Classical Heisenberg spins on the pyrochlore lattice, with J₁, J₃ and J₄

The infinite pyrochlore lattice has sites (0,0,0), (1,1,0), (1,0,1), (0,1,1), repeated with periods (2,2,0), (2,0,2) and (0,2,2), with metric R² = x² + y² + z². Each site has a classical unit vector S in three dimensions, and H = Σ J Sᵢ·Sⱼ, counting each pair once, with couplings labelled by symmetry class.

class | R² | example | pairs per site
1 | 2 | (0,0,0) to (1,1,0) | 3
3 | 8 | (0,0,0) to (−2,2,0), no site at its midpoint | 3
4 | 10 | (0,0,0) to (−3,1,0) | 6

Bound the ground-state energy per site, E₀, for (J₁, J₃, J₄) = (−10, −2, 1), (8, −1, 2), (3, −1, −1) and (10, −5, 1).

Upper bounds given as decimals are rounded up. Gaps come from the printed bounds.

The Luttinger–Tisza method relaxes |S| = 1 on every site to ⟨|S|²⟩ = 1 on average. The energy is then a quadratic form in Fourier modes, so E₀ ≥ min λ(k), where λ is the lowest eigenvalue of Λ = ½ Σ J e^(ik·r), summed over the separations r from one sublattice to another. Here k·r = ux + vy + wz, and the sublattices are those of (0,0,0), (0,1,1), (1,0,1) and (1,1,0). The nonzero upper entries are
Λ₁₁ = J₃(cos(2u−2w) + cos(2u−2v) + cos(2v−2w))
Λ₁₂ = J₁ cos(v+w) + J₄(cos(3v−w) + cos(v−3w))
Λ₁₃ = J₁ cos(u+w) + J₄(cos(3u−w) + cos(u−3w))
Λ₁₄ = J₁ cos(u+v) + J₄(cos(3u−v) + cos(u−3v))
Λ₂₂ = J₃(cos(2u+2v) + cos(2u+2w) + cos(2v−2w))
Λ₂₃ = J₁ cos(u−v) + J₄(cos(3u+v) + cos(u+3v))
Λ₂₄ = J₁ cos(u−w) + J₄(cos(3u+w) + cos(u+3w))
Λ₃₃ = J₃(cos(2u+2v) + cos(2u−2w) + cos(2v+2w))
Λ₃₄ = J₁ cos(v−w) + J₄(cos(3v+w) + cos(v+3w))
Λ₄₄ = J₃(cos(2u+2w) + cos(2u−2v) + cos(2v+2w))

Symmetric points of the zone, with some exact eigenvalues, are:
k₁ = (0°, 0°, 0°): 3J₃ − J₁ − 2J₄ (×3), 3J₁ + 3J₃ + 6J₄
k₂ = (90°, 0°, 0°): −J₁ − J₃ − 2J₄ (×2), J₁ − J₃ + 2J₄ (×2)
k₃ = (90°, 45°, 0°): −J₁ − J₃ (×2), J₁ − J₃ (×2)
k₄ = (45°, 45°, 45°): 2J₁ − J₃ − 4J₄, 2J₄ − J₁ − J₃ (×2), 3J₃

For (−10, −2, 1), in terms of each class's mean C = ⟨Sᵢ·Sⱼ⟩, the energy per site is E = −30C₁ − 6C₃ + 6C₄ ≥ −42. A squared sum of the spins a, b, c, … of a cluster is never negative, and averaging it over the cluster's symmetry images constrains these means. Brackets give the classes of its pairs.
On the rectangle a (2,−2,0), b (3,−1,0), c (0,0,0), d (1,1,0) [ab, cd in class 1; ac, bd in 3; ad, bc in 4], ⟨|a − b − c + d|²⟩ = 4 − 4C₁ − 4C₃ + 4C₄, so L₁ = 1 − C₁ − C₃ + C₄ ≥ 0. So E + 30 = 6L₁ + 24(1 − C₁) ≥ 0.
In floating point, λ = −30, −6, −8, −22 at the symmetric points. The least found is −30, at k₁.
Collinear spins at azimuth k·r + φ on the site at r (one φ for each sublattice), with k = (0°, 0°, 0°), φ = (0°, 0°, 0°, 0°), all at polar angle 90° (as whenever none is given), have C = (1, 1, 1) and E = −30. So E₀ = −30. Relative to the size of the upper bound, the gaps were 40% (bonds) and 0 (squares).

For (8, −1, 2), E = 24C₁ − 3C₃ + 12C₄ ≥ −39.
On the regular tetrahedron a (0,0,0), b (1,1,0), c (1,0,1), d (0,1,1) [all pairs in class 1], ⟨|a + b + c + d|²⟩ = 4 + 12C₁, so L₂ = 1 + 3C₁ ≥ 0.
On the tetrahedron a (0,0,0), b (−3,1,0), c (−3,0,1), d (0,1,1) [ad, bc in 1; ab, ac, bd, cd in 4], ⟨|a + b + c + d|²⟩ = 4 + 4C₁ + 8C₄, so L₃ = 1 + C₁ + 2C₄ ≥ 0. So E + 15 = 6L₂ + 6L₃ + 3(1 − C₃) ≥ 0.
Here λ = −15, −11, −7, −3 at the symmetric points. The least found is −15, at k₁.
Collinear spins with k = (0°, 0°, 0°), φ = (0°, 180°, 180°, 0°) have C = (−1/3, 1, −1/3) and E = −15. So E₀ = −15. The gaps were 160% (bonds) and 0 (squares). The lower bound used only ⟨|S|²⟩ = 1, so it holds for every mode. The uniform mode has eigenvalue 33, so at magnetization M, E ≥ −15 + 48M², and a field h ≥ 96, which adds −hM, saturates the spins.

For (3, −1, −1), E = 9C₁ − 3C₃ − 6C₄ ≥ −18.
On a (3,0,−1), b (3,−1,0), c (4,0,0), d (1,1,0), e (2,2,0), f (1,0,1), g (3,2,1), k (2,0,2), l (3,1,2) [ab, ac, bc, de, df, eg, fk, gl, kl in 1; ad, ae, bf, bk, cg, cl, dg, dk, ef, el, fl, gk in a further class 2, with R² = 6; af, ag, bd, bl, ce, ck, dl, ek, fg in 3; ak, al, be, bg, cd, cf in 4], ⟨|d + e + f + g + k + l − a − b − c|²⟩ = 9 + 18C₁ − 6C₃ − 12C₄, so L₄ = 3 + 6C₁ − 2C₃ − 4C₄ ≥ 0. So E + 9/2 = (3/2)L₄ ≥ 0.
Here λ = −4, 0, −2, −4 at the symmetric points. The least found is −9/2, at k = (30°, 30°, 0°). The eigenvector there would need |S|² = (0, 2, 2, 0) on the sublattices.
Coplanar spins with k = (33.6°, 0°, 0°), φ = (0°, 0°, 180°, 180°) have C = (−0.2219, 0.5917, 0.1182) and E ≤ −4.4814. So −9/2 ≤ E₀ ≤ −4.4814. The gaps were 302% (bonds) and 0.42% (squares).

For (10, −5, 1), E = 30C₁ − 15C₃ + 6C₄ ≥ −51. Better, E + 27 = 9L₂ + 3L₃ + 15(1 − C₃) ≥ 0.
Here λ = −27, −7, −5, −15 at the symmetric points. The least found is −27, at k₁.
Collinear spins with k = (0°, 0°, 0°), φ = (0°, 180°, 180°, 0°) have C = (−1/3, 1, −1/3) and E = −27. So E₀ = −27. The gaps were 89% (bonds) and 0 (squares).